Weighted clusters for a compass–Heisenberg-type model on the diamond-decorated honeycomb lattice, K = (1, 1), J = 0.2

Spins 1/2 with Pauli matrices σ = (X, Y, Z) sit on the infinite honeycomb lattice with every bond replaced by a bonded pair of sites, each joined to both its ends. Its 2D cell has eight sites (A1, A2, B1 to B6), and B1(0,1) is B1 shifted by (0,1) cells. Each cell's 15 bonds form two symmetry classes:
class 1, K₁ = 1: x-bonds A1–B1, A1–B3, A1–B6, A2–B1(0,1), A2–B3(1,0), A2–B6; y-bonds A1–B2, A1–B4, A1–B5, A2–B2, A2–B4(1,0), A2–B5(0,1) (making a connected net)
class 2, K₂ = 1: z-bonds B1–B5, B2–B6, B3–B4 (making dimers)
H = Σ K σᵞᵢσᵞⱼ + J Σ σᵢ·σⱼ counts each bond once, with J = 0.2. Here γ is the bond's own axis. Bound the ground-state energy per site, e.

Bounds are rounded outwards (lower ones down, upper ones up), and a tiny safety margin can shift even round values. Gaps and percentages come from the printed numbers.

Let k₁, k₂ be the means of ⟨σᵞσᵞ⟩ over each class and c₁, c₂ those of ⟨σ·σ⟩ over each class. Then e = 1.5 k₁ + 0.375 k₂ + 0.3 c₁ + 0.075 c₂. A symmetry that permutes the bonds' axes permutes X, Y and Z with them, by a rotation that includes time reversal if the permutation is odd. One bond is diagonal in Bell states, with levels −1.6, −0.8, 1.2, 1.2. Term by term, e ≥ −(15/8) × 1.6 = −3.0000.

Any state bounds e from above. These repeat a unit along the given cell vectors, perhaps with commuting or disjoint gates on top, so that interval arithmetic can evaluate them on the infinite lattice.
optimized unit | repeated by | e ≤
eight unentangled spins | (1,0) (0,1) | −1.2743
eight spins with 15 commuting gates exp(−iθSᶻSᶻ), one a bond, in local axes | (1,0) (0,1) | −1.3679
one 16-site cluster | (1,0) (1,−2) | −1.3636
one 16-site cluster joined by three 4-site gates | (1,0) (1,−2) | −1.3692

For Anderson's cluster bound, spread one cell's total couplings, 12 for k₁, 3 for k₂, 2.4 for c₁ and 0.6 for c₂, over the matching terms in a cluster, to make an operator W. Averaged over its symmetry copies, ⟨W⟩ = 8e in the ground state, so e ≥ λ/8 for its lowest eigenvalue λ. The weights can be tuned, and other terms added with weights that cancel over equivalent places, since neither changes that average. These are six of 33 clusters tried with tuned weights, each the best trade-off of bound and simplicity in its size range, except V, picked as a weaker contrast:
I, A1 with four of its six neighbours: A1, B2, B4, B3, B6
II, A1 with its six neighbours: A1, B1, B2, B3, B4, B5, B6
III, a triangle with four of its five neighbours and two further sites: A1, B1, B5, B2, B3, B4, B6, A2, A2(−1,0)
IV, A1 with its six neighbours and three further sites: A1, B1, B2, B3, B4, B5, B6, A2, A2(−1,0), A2(0,−1)
V, B1 with two of its three neighbours and eight further sites: B1, A1, A2(0,−1), B3, B6, B6(0,−1), B3(1,−1), B2, B4, B2(0,−1), B4(1,−1)
VI, a class-2 bond with its two neighbours and eight further sites: B1, B5, A1, A2(0,−1), B2, B3, B4, B6, B2(0,−1), B6(0,−1), B3(1,−1), B4(1,−1)

The table has certified lower bounds on e, with the number of free weights in brackets. The gap is from a row's best bound to the best trial state's energy, relative to that energy's magnitude, 1.3692.
cluster | sites | bonds by class | equal weights | tuned weights | added pair terms | added four-site terms | gap | seconds
I | 5 | 4+2 | −1.4207 | none free | none free | none free | 3.8% | <0.1
II | 7 | 6+3 | −1.3776 | none free | none free | none free | 0.61% | <0.1
III | 9 | 10+3 | −1.4166 | −1.3732 (6) | −1.3724 (20) | not run | 0.23% | 0.6
IV | 10 | 12+3 | −1.4029 | −1.3720 (2) | −1.3719 (4) | −1.3718 (6) | 0.19% | 0.7
V | 11 | 10+4 | −1.4307 | −1.4000 (4) | −1.3865 (31) | not run | 1.3% | 2
VI | 12 | 12+5 | −1.3817 | −1.3730 (4) | −1.3718 (13) | not run | 0.19% | 2
On IV, tuned weights close 92% of the gap from −1.4029, added pair terms 0.30% and added four-site terms 0.30%. The 10 sites of IV beat the 11 of V by 0.0147.

Number the sites of III from 1 to 9. Each row's terms share its weight evenly.
for | terms | equal weight | mean in a ground state of that W | tuned weight
k₁ | 1–2, 1–3 | 2.4 | −0.489 | 2.3
k₁ | 1–4, 1–5, 1–6, 1–7 | 4.8 | −0.645 | 10
k₁ | 4–8, 5–9, 6–9, 7–8 | 4.8 | −0.690 | −0.3
k₂ | 2–3 | 1 | −0.656 | 0.6
k₂ | 4–7, 5–6 | 2 | −0.202 | 2.4
c₁ | 1–2, 1–3 | 0.48 | −0.230 | 0.8
c₁ | 1–4, 1–5, 1–6, 1–7 | 0.96 | −1.115 | 1.2
c₁ | 4–8, 5–9, 6–9, 7–8 | 0.96 | −1.425 | 0.4
c₂ | 2–3 | 0.2 | −1.872 | 0.2
c₂ | 4–7, 5–6 | 0.4 | 0.578 | 0.4
Equal weights let c₁ be −1.425 on 4–8 but −0.230 on the equivalent 1–2. Tuning gives these two terms the weights 0.10 and 0.40, and both means become −0.907 in a mixture of the tuned W's lowest states. With these rounded weights, interval Cholesky factorization proves W ≥ −10.9863, so e ≥ −1.3733. The table's −1.3732 comes from a separate certificate, with the weights tuned to seven decimals.

The best lower bound is the table's entry for IV with added four-site terms, whose certificate isn't printed. So −1.3718 ≤ e ≤ −1.3692, which is 0.0949 to 0.0975 below the unentangled state's −1.2743. Diagonalizing 16 sites with periods (1,0) (1,−2) gives an uncertified −1.3696.
uncertified mean | optimum of cluster IV | best trial state | difference × coefficient in e
k₁ | −0.6579 | −0.6605 | −0.0039
k₂ | −0.3183 | −0.3161 | 0.0008
c₁ | −0.8957 | −0.8498 | 0.0138
c₂ | 0.0409 | −0.0659 | −0.0080
The last column adds up to 0.0027, which differs from cluster IV's gap of 0.0026 owing to rounding.

Retuning cluster IV, without added terms, at other values of J gives these bounds, beside its uncertified means:
J | e ≥ | k₁ | k₂ | c₁ | c₂
−0.4 | −0.8302 | −0.59 | −0.17 | 0.12 | −1.26
−0.2 | −0.9333 | −0.65 | −0.30 | −0.28 | −0.88
0 | −1.1251 | −0.67 | −0.33 | −0.67 | −0.33
0.4 | −1.6509 | −0.64 | −0.29 | −1.06 | 0.38
0.6 | −1.9473 | −0.63 | −0.26 | −1.15 | 0.58
1 | −2.5639 | −0.61 | −0.22 | −1.24 | 0.79
Used as a trial state at another J, the original ground state has energy e + (1.5 c₁ + 0.375 c₂)(J − 0.2), which can't be below that row's bound. Since e ≤ −1.3692, J = 0.4 gives 1.5 c₁ + 0.375 c₂ ≥ (−1.6509 + 1.3692)/0.2 ≥ −1.409 and J = 0 gives 1.5 c₁ + 0.375 c₂ ≤ (−1.1251 + 1.3692)/(−0.2) ≤ −1.220.